A quantum dot of ten unit cubes in two layers

Layer 1:
· A ·
B C ·
D E ·

Layer 2:
· F ·
G H I
· J ·

Layers are stacked along z, with x to the right and y up the page. Bound the lowest eigenvalue λ of the continuum −∇² in the union of A to J, with ψ = 0 on its surface. Where is the coarse lower bound's slack?

Bounds are rounded outwards (lower ones down, upper ones up). Gaps come from the printed bounds.

Enlarging the dot lowers λ, so the enclosing 3×3×2 box gives λ ≥ π²(1/9 + 1/9 + 1/4) ≥ 4.660. The ball of the same volume 10, with a radius just under 1.3366, lies lower too (Faber–Krahn), so λ ≥ π²/1.3366² ≥ 5.524. Along a wall-to-wall chord of length ℓ, the kinetic energy is at least π²/ℓ² per unit probability. Summed over the axis-parallel chords through a point, 1/ℓ² is 1/9 + 1/9 + 1/4 = 17/36 in H; 1/9 + 1/4 + 1/4 = 11/18 in C and E; 1/4 + 1/4 + 1/4 = 3/4 in B; 1/9 + 1/4 + 1 = 49/36 in A, F, G and J; 1/4 + 1/4 + 1 = 3/2 in D; 1/9 + 1 + 1 = 19/9 in I. So λ ≥ 17π²/36 ≥ 4.660.

A plane section, which costs at least its own lowest level (certified separately), can replace two of the chords. Each cube then pays for its section and for the chord normal to it.

normal | sections and their lower bounds | a cheapest cube | λ ≥
x | ACEFHJ 3.56; BDG 9.58; I 19.73 | H: 3.56 + π²/9 | 4.65
y | BCGHI 4.69; DEJ 9.58; AF 12.33 | C: 4.69 + π²/9 | 5.78
z | ABCDE 4.69; FGHIJ 6.55 | A: 4.69 + π²/4 | 7.15

The inscribed 1×3×2 box ACEFHJ gives λ ≤ 49π²/36 ≤ 13.44. A better trial state mixes the normalized ground states of four boxes, each extended by zero: u₁ on ACEFHJ (1×3×2, level 13.44), u₂ on BCDE (2×2×1, level 14.81), u₃ on BCGH (2×1×2, level 14.81) and u₄ on GHI (3×1×1, level 20.84). Where they overlap, (∫uᵢuⱼ, ∫∇uᵢ·∇uⱼ) is (0.291, 1.77) for u₁u₂; (0.429, 2.60) for u₁u₃; (0.307, 1.44) for u₁u₄; (0.360, 2.67) for u₂u₃; (0.486, 6.54) for u₃u₄. These are rounded to the safe side, and ψ = 10u₁ + 6u₂ + 7u₃ + u₄ has ∫ψ² ≥ 324.164 and ∫|∇ψ|² ≤ 3544.73, so λ ≤ 10.94.

Hersch's method gives each shared face its own number p, and adds p∫ψ² over that face to the energy on one side and −p∫ψ² on the other, which changes nothing in total. Each cube then separates into intervals with these Robin coefficients at their ends (∞ at walls), and λ is at least the lowest cube's level. The table gives each interval's two coefficients and its ground state, with rounded constants and coordinates measured within the cube, and adds up the exact levels, each rounded down.

cube | x ends: ground state | y | z | level ≥
A | (∞, ∞): sin(πx) | (−2, ∞): sinh(1.92(1−y)) | (∞, −0.1): sin(1.50z) | 9.86 − 3.67 + 2.26 = 8.45
B | (∞, −1): x | (1.4, ∞): sin(2.15(1−y)) | (∞, 0.9): sin(1.99z) | 4.61 + 3.97 = 8.58
C | (1, ∞): sin(2.03(1−x)) | (0.8, 2): cos(1.45y − 0.50) | (∞, −0.1): sin(1.50z) | 4.11 + 2.09 + 2.26 = 8.46
D | (∞, −1): x | (∞, −1.4): sinh(1.14y) | (∞, ∞): sin(πz) | −1.31 + 9.86 = 8.55
E | (1, ∞): sin(2.03(1−x)) | (∞, −0.8): sin(0.759y) | (∞, 0.8): sin(1.96z) | 4.11 + 0.57 + 3.83 = 8.51
F | (∞, ∞): sin(πx) | (−2, ∞): sinh(1.92(1−y)) | (0.1, ∞): sin(1.63(1−z)) | 9.86 − 3.67 + 2.66 = 8.85
G | (∞, −1.5): sinh(1.29x) | (∞, ∞): sin(πy) | (−0.9, ∞): sin(0.542(1−z)) | −1.66 + 9.86 + 0.29 = 8.49
H | (1.5, 3.3): sin(1.78(1−x) + 0.49) | (1.5, 2): cos(1.63y − 0.74) | (0.1, ∞): sin(1.63(1−z)) | 3.15 + 2.65 + 2.66 = 8.46
I | (−3.3, ∞): sinh(3.29(1−x)) | (∞, ∞): sin(πy) | (∞, ∞): sin(πz) | −10.83 + 9.86 + 9.86 = 8.89
J | (∞, ∞): sin(πx) | (∞, −1.5): sinh(1.29y) | (−0.8, ∞): sin(0.759(1−z)) | 9.86 − 1.66 + 0.57 = 8.77

Hence λ ≥ 8.45, set by A, which beats the planes' 7.15. Subdividing tightens this. Each row below uses the optimal p on its grid for the lower bound, and Rayleigh–Ritz with piecewise triquadratic functions for the upper one. Graded parts grow as 1:3:5 from both ends.

parts per side | numbers p | functions | lower | upper | gap/upper | time
1 | 13 | 27 | 8.53 | 9.76 | 13% | 10 ms
2 equal | 172 | 399 | 8.73 | 9.55 | 8.6% | 40 ms
4 equal | 1648 | 4095 | 9.04 | 9.46 | 4.4% | 0.4 s
4 graded | 1648 | 4095 | 9.16 | 9.43 | 2.9% | 0.4 s
6 graded | 5868 | 14927 | 9.27 | 9.42 | 1.6% | 3.5 s

With undivided cubes, the best p makes all 10 levels equal, and their Lagrange multipliers act as probabilities. On the best trial state the 10 inequalities have a total slack of 9.42 − 8.53 ≈ 0.89. The shares, uncertified, are:

cube | multiplier | trial probability | slack
C | 27.4% | 30.9% | 20.4%
H | 28.8% | 28.5% | 36.0%
B | 12.3% | 11.5% | 13.9%
E | 9.3% | 9.5% | 11.6%
G | 6.1% | 5.7% | 4.3%
J | 5.0% | 4.7% | 4.2%
D | 4.1% | 3.1% | 3.9%
F | 3.1% | 2.8% | 1.6%
A | 2.7% | 2.6% | 1.7%
I | 1.2% | 0.7% | 2.4%